Casimir bounds for Mn₆Cu₆ as a polyhedron of 12 triangles and 4 quadrilaterals

Sites 1, 3, 5, 6, 11, 12 are Mn²⁺ (s = 5/2); sites 2, 4, 7, 8, 9, 10 are Cu²⁺ (s = 1/2). H = Σ J Sᵢ·Sⱼ over 26 bonds (model values, cm⁻¹):
J = 100 on 7–8, 7–10, 8–9, 9–10
J = 30 on 8–11, 8–12, 10–11, 10–12
J = 10 on 1–2, 1–10, 2–3, 2–4, 2–6, 3–4, 3–9, 4–5, 4–6, 5–8, 6–7, 7–11, 9–12
J = 6 on 1–3, 1–6, 3–5, 5–6, 11–12
Bound E₀, the lowest of its 2,985,984 energies, by splitting H into solvable pieces.

Bounds are rounded outwards (lower ones down, upper ones up). Gaps, the slack and its shares come from the printed numbers.

If H is a sum of pieces, E₀ is at least the sum of their lowest eigenvalues. S(A) sums the spins on the sites A, so S(A)² = Σ s(s+1) + 2Σ Sᵢ·Sⱼ. Two such spins of sizes a and b, coupled to c (written a ⊗ b → c), have S(A)·S(B) = [c(c+1) − a(a+1) − b(b+1)]/2. Images are under the 4 symmetries generated by (3 6)(7 9)(11 12) and (1 5)(2 4)(8 10).

Minimizing each bond, E₀ ≥ −12×10×(1/2)×(5/2 + 1) − 5×6×(5/2)×(5/2 + 1) − 10×(1/2)×(1/2 + 1) − 4×100×(1/2)×(1/2 + 1) − 4×30×(1/2)×(5/2 + 1) = −990. That would need S₃·S(1,2,4,5,9) = −2×8.75 − 3×1.75 = −22.75, below its minimum −18.75.

A star is a site with some of its neighbours. A linear program shares the couplings among stars:
  5 S₂·S(1,3,4,6) ≥ −5×(1/2)×(8 + 1) = −22.5; likewise S₄·S(2,3,5,6)
  3 S₃·S(1,2,4,5) ≥ −3×(5/2)×(6 + 1) = −52.5; likewise S₆·S(1,2,4,5)
  10 S₇·S(6,8,10,11) ≥ −10×(1/2)×(6 + 1) = −35; likewise S₉·S(3,8,10,12)
  5 S₈·S(5,7,9,11) ≥ −5×(1/2)×(6 + 1) = −17.5; likewise S₈·S(5,7,9,12), S₁₀·S(1,7,9,11) and S₁₀·S(1,7,9,12)
  3 S₁·S(2,3,6) ≥ −3×(5/2)×(11/2 + 1) = −48.75; likewise S₅·S(3,4,6)
  2 S₂·S(1,3,6) ≥ −2×(1/2)×(15/2 + 1) = −8.5; likewise S₄·S(3,5,6)
  25 S₈·S(7,9,11) ≥ −25×(1/2)×(7/2 + 1) = −56.25; likewise S₈·S(7,9,12), S₁₀·S(7,9,11) and S₁₀·S(7,9,12)
  30 S₇·S(8,10) ≥ −30×(1/2)×(1 + 1) = −30; likewise S₉·S(8,10)
  6 S₁₁·S₁₂ ≥ −6×(5/2)×(5/2 + 1) = −52.5
Pairs in several pieces get their full J: 5 + 3 + 2 = 10 on 1–2, 2–3; 2×3 = 6 on 1–3; 2×5 = 10 on 1–10, 2–4; 30 + 2×25 + 10 + 2×5 = 100 on 7–8; 25 + 5 = 30 on 8–11 (and pairs equivalent by symmetry). So E₀ ≥ −2×22.5 − 2×52.5 − 2×35 − 4×17.5 − 2×48.75 − 2×8.5 − 4×56.25 − 2×30 − 52.5 = −742. No weights do better: ⟨Sᵢ·Sⱼ⟩ = −1.5 on 1–2; −7.375 on 1–3; −1.25 on 1–10, 3–9, 7–11, 8–11; −1.375 on 2–3; −0.25 on 2–4; −0.5 on 7–8; −8.75 on 11–12 (and images) obeys all such inequalities at this energy. But it makes S(8,11,12)² = 18.25 + 2×(−2×1.25 − 8.75) = −4.25, below its minimum 0.75.

Adding triangles:
  10 S₈·S(5,7,9,11,12) ≥ −10×(1/2)×(17/2 + 1) = −47.5; likewise S₁₀·S(1,7,9,11,12)
  10 S₇·S(6,8,10,11) ≥ −10×(1/2)×(6 + 1) = −35; likewise S₉·S(3,8,10,12)
  17 S₈·S(7,9,11,12) ≥ −17×(1/2)×(6 + 1) = −59.5; likewise S₁₀·S(7,9,11,12)
  S₁·S(3,6) ≥ −(5/2)×(5 + 1) = −15; likewise S₅·S(3,6)
  2.5 S(1,2,3)² ≥ 2.5×(1/2)×(3/2) = 1.875; likewise S(1,2,6)², S(3,4,5)² and S(4,5,6)²
  2.5 S(2,3,4)² ≥ 2.5×(3/2)×(5/2) = 9.375; likewise S(2,4,6)²
  63 S₇·S(8,10) ≥ −63×(1/2)×(1 + 1) = −63; likewise S₉·S(8,10)
  1.5 S(8,11,12)² ≥ 1.5×(1/2)×(3/2) = 1.125; likewise S(10,11,12)²
Pairs in several pieces get their full J: 2×5 = 10 on 1–2, 2–3, 2–4; 5 + 1 = 6 on 1–3; 63 + 17 + 2×10 = 100 on 7–8; 17 + 10 + 3 = 30 on 8–11; 2×3 = 6 on 11–12 (and pairs equivalent by symmetry). Subtract the squares' s(s+1) terms, 23×0.75 + 31×8.75 = 288.5. So E₀ ≥ −2×47.5 − 2×35 − 2×59.5 − 2×15 + 4×1.875 + 2×9.375 − 2×63 + 2×1.125 − 288.5 = −700. Bicliques such as S(3,6)·S(1,2,4,5) gain nothing.

S(A)², S(B)² and S(A)·S(B) commute, so mixed pieces are solvable too, bonded or not:
  6 S₃·S(1,2,4,5) + (15/11) S(1,2,4,5)² is least at 5/2 ⊗ 5 → 5/2: 6×(−15) + (15/11)×30 = −540/11 [2 images]
  4 S(7,12)·S(8,9,10) − 3 S(7,12)² + 25 S(8,9,10)² is least at 3 ⊗ 1/2 → 5/2: 4×(−2) − 3×12 + 25×(3/4) = −101/4 [2 images]
  26 S₈·S(7,9,11,12) + (3/2) S(7,9,11,12)² is least at 1/2 ⊗ 4 → 7/2: 26×(−5/2) + (3/2)×20 = −35 [2 images]
  −(60/11) S(1,2)·S(4,5) + (25/11) S(1,2)² + (25/11) S(4,5)² is least at 3 ⊗ 3 → 6: −(60/11)×9 + (25/11)×12 + (25/11)×12 = 60/11
  4 S(2,4)·S(3,6) + 5 S(2,4)² is least at 1 ⊗ 5 → 4: 4×(−6) + 5×2 = −14
  10 S₇·S(6,8,10) ≥ −10×(1/2)×(7/2 + 1) = −45/2; likewise S₉·S(3,8,10)
  10 S₈·S(5,7,9) ≥ −10×(1/2)×(7/2 + 1) = −45/2; likewise S₁₀·S(1,7,9)
  −14 S₇·S₉ ≥ −14×(1/2)×(1/2) = −7/2
  −100 S₈·S₁₀ ≥ −100×(1/2)×(1/2) = −25
Pairs in several pieces get their full J: 50/11 + 2×30/11 = 10 on 1–2; 2×30/11 − 60/11 = 0 on 1–4, 1–5; 6 + 4 = 10 on 2–3; 10 + 2×30/11 − 60/11 = 10 on 2–4; 50 + 26 + 2×10 + 4 = 100 on 7–8; 2×4 + 2×3 − 14 = 0 on 7–9; 4 + 2×3 = 10 on 7–11; 2×3 − 6 = 0 on 7–12; 2×50 − 100 = 0 on 8–10; 26 + 4 = 30 on 8–11; 2×3 = 6 on 11–12 (and pairs equivalent by symmetry). Subtract the squares' s(s+1) terms, 10×(35/4) + 170×(3/4) = 215. So E₀ ≥ −2×540/11 − 2×101/4 − 2×35 + 60/11 − 14 − 2×45/2 − 2×45/2 − 7/2 − 25 − 215 = −6168/11.

Any state's mean energy bounds E₀ from above. A collinear state with 3, 6, 8, 10 down frustrates 1–2, 2–4, 4–5, 7–11, 9–12, 11–12 and gives −8×37.5 − 4×25 − 8×12.5 + 2.5 + 4×12.5 + 37.5 = −410. In a coupled state Sᵢ acts as gᵢS(A) (projection theorem), with g = 1 at first. Joining A to B adds the energy K times the product S(A)·S(B), where K = Σ J gᵢgⱼ over the bonds between them:
  Align S(1,5) to 5: g = 1/2.
  Align S(2,4) to 1: g = 1/2, inner bonds 10×0.25 = 2.5.
  Align S(3,6) to 5: g = 1/2.
  Align S(7,9) to 1: g = 1/2.
  Align S(8,10) to 1: g = 1/2.
  S₁₁ with S₁₂, 5/2 ⊗ 5/2 → 3: product (12 − 8.75 − 8.75)/2 = −2.75, K = 6, energy −16.5; g scales by 1/2 and 1/2.
  S(7,9) with S(11,12), 1 ⊗ 3 → 4: product (20 − 2 − 12)/2 = 3, K = 2×10×(1/2)×(1/2) = 5, energy 15; g scales by (2 + 3)/20 = 1/4 and 3/4.
  S(7,9,11,12) with S(8,10), 4 ⊗ 1 → 3: product (12 − 20 − 2)/2 = −5, K = 4×100×(1/8)×(1/2) + 4×30×(3/8)×(1/2) = 47.5, energy −237.5; g scales by (20 − 5)/12 = 5/4 and −1/4.
  S(1,5) with S(7…12), 5 ⊗ 3 → 8: product (72 − 30 − 12)/2 = 15, K = 2×10×(−1/8)×(1/2) = −1.25, energy −18.75; g scales by (30 + 15)/72 = 5/8 and 3/8.
  S(2,4) with S(3,6), 1 ⊗ 5 → 4: product (20 − 2 − 30)/2 = −6, K = 4×10×(1/2)×(1/2) = 10, energy −60; g scales by (2 − 6)/20 = −1/5 and 6/5.
  S(1,5,7…12) with S(2,3,4,6), 8 ⊗ 4 → 4: product (20 − 72 − 20)/2 = −36, K = 2×10×(−1/10)×(5/16) + 4×6×(5/16)×(3/5) + 2×10×(15/256)×(3/5) = 293/64, energy −164.8125.
So E₀ ≤ 2.5 − 16.5 + 15 − 237.5 − 18.75 − 60 − 164.8125 = −480.0625, with S = 4.

method | certified E₀ | relative gap to −501.88
26 bonds | ≥ −990.00 | 97.3%
+ 192 stars | ≥ −742.00 | 48%
+ 12 triangles | ≥ −700.00 | 39%
+ 38 bicliques | ≥ −700.00 | 39%
14 pieces as above | ≥ −560.73 | 12%
best mixed pieces found on pairs, ≤ 6 connected sites, stars or bicliques (0.6 s) | ≥ −555.41 | 11%
SDP, ⟨O†O⟩ ≥ 0 for O linear in the spins (27 moments, <0.1 s) | ≥ −859.88 | 71%
SDP, O quadratic (568 moments, 0.4 s) | ≥ −503.75 | 0.37%
collinear | ≤ −410.00 | 18%
coupled | ≤ −480.06 | 4.3%
matrix-product state (80 multiplets kept, S = 4, 2 s) | ≤ −501.88 | 0

Uncertified ⟨Sᵢ·Sⱼ⟩, averaged over images, in the matrix-product state (coupled state in brackets): 1.22 (1.13) on 1–2, −7.08 (−6.75) on 1–3, −1.02 (−0.94) on 1–10, −1.49 (−1.50) on 2–3, 0.25 (0.25) on 2–4, −1.14 (−1.27) on 3–9, −0.39 (−0.31) on 7–8, 0.50 (0.75) on 7–11, −0.77 (−0.94) on 8–11, −2.71 (−2.75) on 11–12. The last split's slack, −501.88 + 560.73 = 58.85, divides among its pieces by how far their means in that state (from unrounded correlations) exceed their minima:
piece | mean | minimum | share with images
4 S(7,12)·S(8,9,10) − 3 S(7,12)² + 25 S(8,9,10)² | −10.3 | −25.25 | 51%
10 S₈·S(5,7,9) | −18.1 | −22.5 | 15%
26 S₈·S(7,9,11,12) + 1.5 S(7,9,11,12)² | −31.6 | −35 | 12%
10 S₇·S(6,8,10) | −19.3 | −22.5 | 11%
6 S₃·S(1,2,4,5) + (15/11) S(1,2,4,5)² | −46.0 | −540/11 | 11%
−14 S₇·S₉ | −3.30 | −3.5 | <0.5%
4 S(2,4)·S(3,6) + 5 S(2,4)² | −13.85 | −14 | <0.5%
−100 S₈·S₁₀ | −24.88 | −25 | <0.5%
−(60/11) S(1,2)·S(4,5) + (25/11) S(1,2)² + (25/11) S(4,5)² | 5.55 | 60/11 | <0.5%